The scattering length of the potential e^(−r) + 2e^(−8r) in the s wave, bounded by its Born series

In the continuum in three dimensions, H = −∇² + g v(r) (ħ = 1, mass ½), with v(r) = e^(−r) + 2e^(−8r). At zero energy and ℓ = 0 the radial function R approaches 1 − a/r. How tightly do N Born terms confine a at g = 15 and g = −1.31, and what changes with v multiplied by e^(−r)?

Bounds are rounded outwards (lower ones down, upper ones up), as is the limit on the eigenvalues x, but coefficients in formulas go to the nearest. Percentages, except shares of μ, come from the printed numbers.

Expand r R = Σ(−g)ⁿfₙ from the free solution f₀ = r. Later orders are bounded and solve −fₙ₊₁″ = v fₙ with fₙ₊₁(0) = 0. Then a = m₀g − m₁g² + m₂g³ − …, with mₙ = fₙ₊₁(∞).

v f₀ = r e^(−r) + 2r e^(−8r)
f₁ = 257/128 − (2 + r)e^(−r) − (1/128 + r/32)e^(−8r)
m₀ = 257/128 ≈ 2.007813
v f₁ = 257e^(−r)/128 − (2 + r)e^(−2r) + 257e^(−8r)/64 − (513/128 + 65r/32)e^(−9r) − (1/64 + r/16)e^(−16r)
f₂ = 30228029/23887872 − 257e^(−r)/128 + (3/4 + r/4)e^(−2r) − 257e^(−8r)/4096 + (5137/93312 + 65r/2592)e^(−9r) + (3/32768 + r/4096)e^(−16r)
m₁ = 30228029/23887872 ≈ 1.265413
m₂ ≈ 0.8710186, m₃ ≈ 0.6072551, m₄ ≈ 0.4243233, m₅ ≈ 0.2966251, m₆ ≈ 0.2073743

These are moments of a positive measure μ on the eigenvalues x of the Birman–Schwinger kernel K = √v (−∇²)⁻¹ √v, and a = ∫ g dμ/(1 + gx). Here Tr K = 33/32 = 1.03125 and Tr K² = 85073/165888 ≈ 0.51283, which exceeds each x², so 0 < x < 1/1.39. For g > −1.39, Jensen's inequality for dμ shows that (257g/128)/(1 + 0.630245g) is below a for repulsion and above it for attraction. For x dμ it gives a ≤ 257g/128 − 1.26541g²/(1 + 0.688327g). For (1 − 1.39x)dμ, whose mean is (m₁ − 1.39m₂)/(m₀ − 1.39m₁) ≈ 0.219767, it gives a ≥ 0.358358g/(1 + 0.219767g) + 1.64945g/(1 + 100g/139). With m₀m₂ − m₁² ≈ 0.14757, m₀m₃ − m₁m₂ ≈ 0.11706 and m₁m₃ − m₂² ≈ 0.0097553, the two-point Gauss rule sharpens the first formula to (257g/128 + 0.327216g²)/(1 + 0.793216g + 0.0661055g²). Decimals are shown rounded, while these formulas, the Born sums and the bounds use unrounded ones. The tables use such rules for N moments, fixing nodes at the ends of the range as needed (Radau, Lobatto), and gaps are relative to a as found by direct integration.

At g = 15 the series diverges, its radius being below m₀/m₁ ≈ 1.587:
N | Born sum | lower | upper | gap
1 | 30.12 | 2.55 | 30.2 | 716%
2 | −254.6 | 2.88 | 5.98 | 80%
3 | 2685 | 3.34 | 4.98 | 42%
4 | −28060 | 3.73 | 4.63 | 23%
5 | 294200 | 3.75 | 3.919 | 4.4%
6 | −3085000 | 3.8553 | 3.911 | 1.4%
7 | 3.235×10⁷ | 3.8562 | 3.8643 | 0.21%
Direct integration (uncertified) gives 3.8625, so the upper bound has 85% of the slack at N = 4.

At g = −1.31 the sector has no bound state, since 1.31 < 1.39:
N | Born sum | lower | upper | gap
1 | −2.630 | −45.8 | −2.6 | 154%
2 | −4.802 | −40.4 | −15.0 | 91%
3 | −6.760 | −38.3 | −24.7 | 49%
4 | −8.548 | −36.1 | −27.83 | 30%
5 | −10.19 | −30.0 | −27.9910 | 7.2%
6 | −11.68 | −28.15 | −28.00066 | 0.53%
7 | −13.06 | −28.0046 | −28.0008928 | 0.013%
Direct integration (uncertified) gives −28.0008998, so the four-term sum misses by 69% and the Gauss rule by 0.61%.

With v multiplied by e^(−r):
v f₀ = r e^(−2r) + 2r e^(−9r)
f₁ = 745/2916 − (1/4 + r/4)e^(−2r) − (4/729 + 2r/81)e^(−9r)
m₀ = 745/2916 ≈ 0.2554870
m₁ ≈ 0.04172576, m₂ ≈ 0.007485114, m₃ ≈ 0.001362308
Now Tr K = 89/324 ≈ 0.27469 and Tr K² = 894937/25404192 ≈ 0.035228, so 0 < x < 1/5.3. For g > −5.3, 0.0502869g/(1 + 0.0598320g) + 0.205200g/(1 + 10g/53) ≤ a ≤ 745g/2916 − 0.0417258g²/(1 + 0.179388g). At g = 15 that is 1.201 ≤ a ≤ 1.289, around the integrated 1.2406, a gap of 7.1% instead of 42%. The Gauss rule (745g/2916 + 0.0115610g²)/(1 + 0.208569g + 0.00476581g²) gives a ≥ 1.2370. Numerically, the largest x is 1/5.476 instead of 1/1.430, and its share of μ 87% instead of 88%.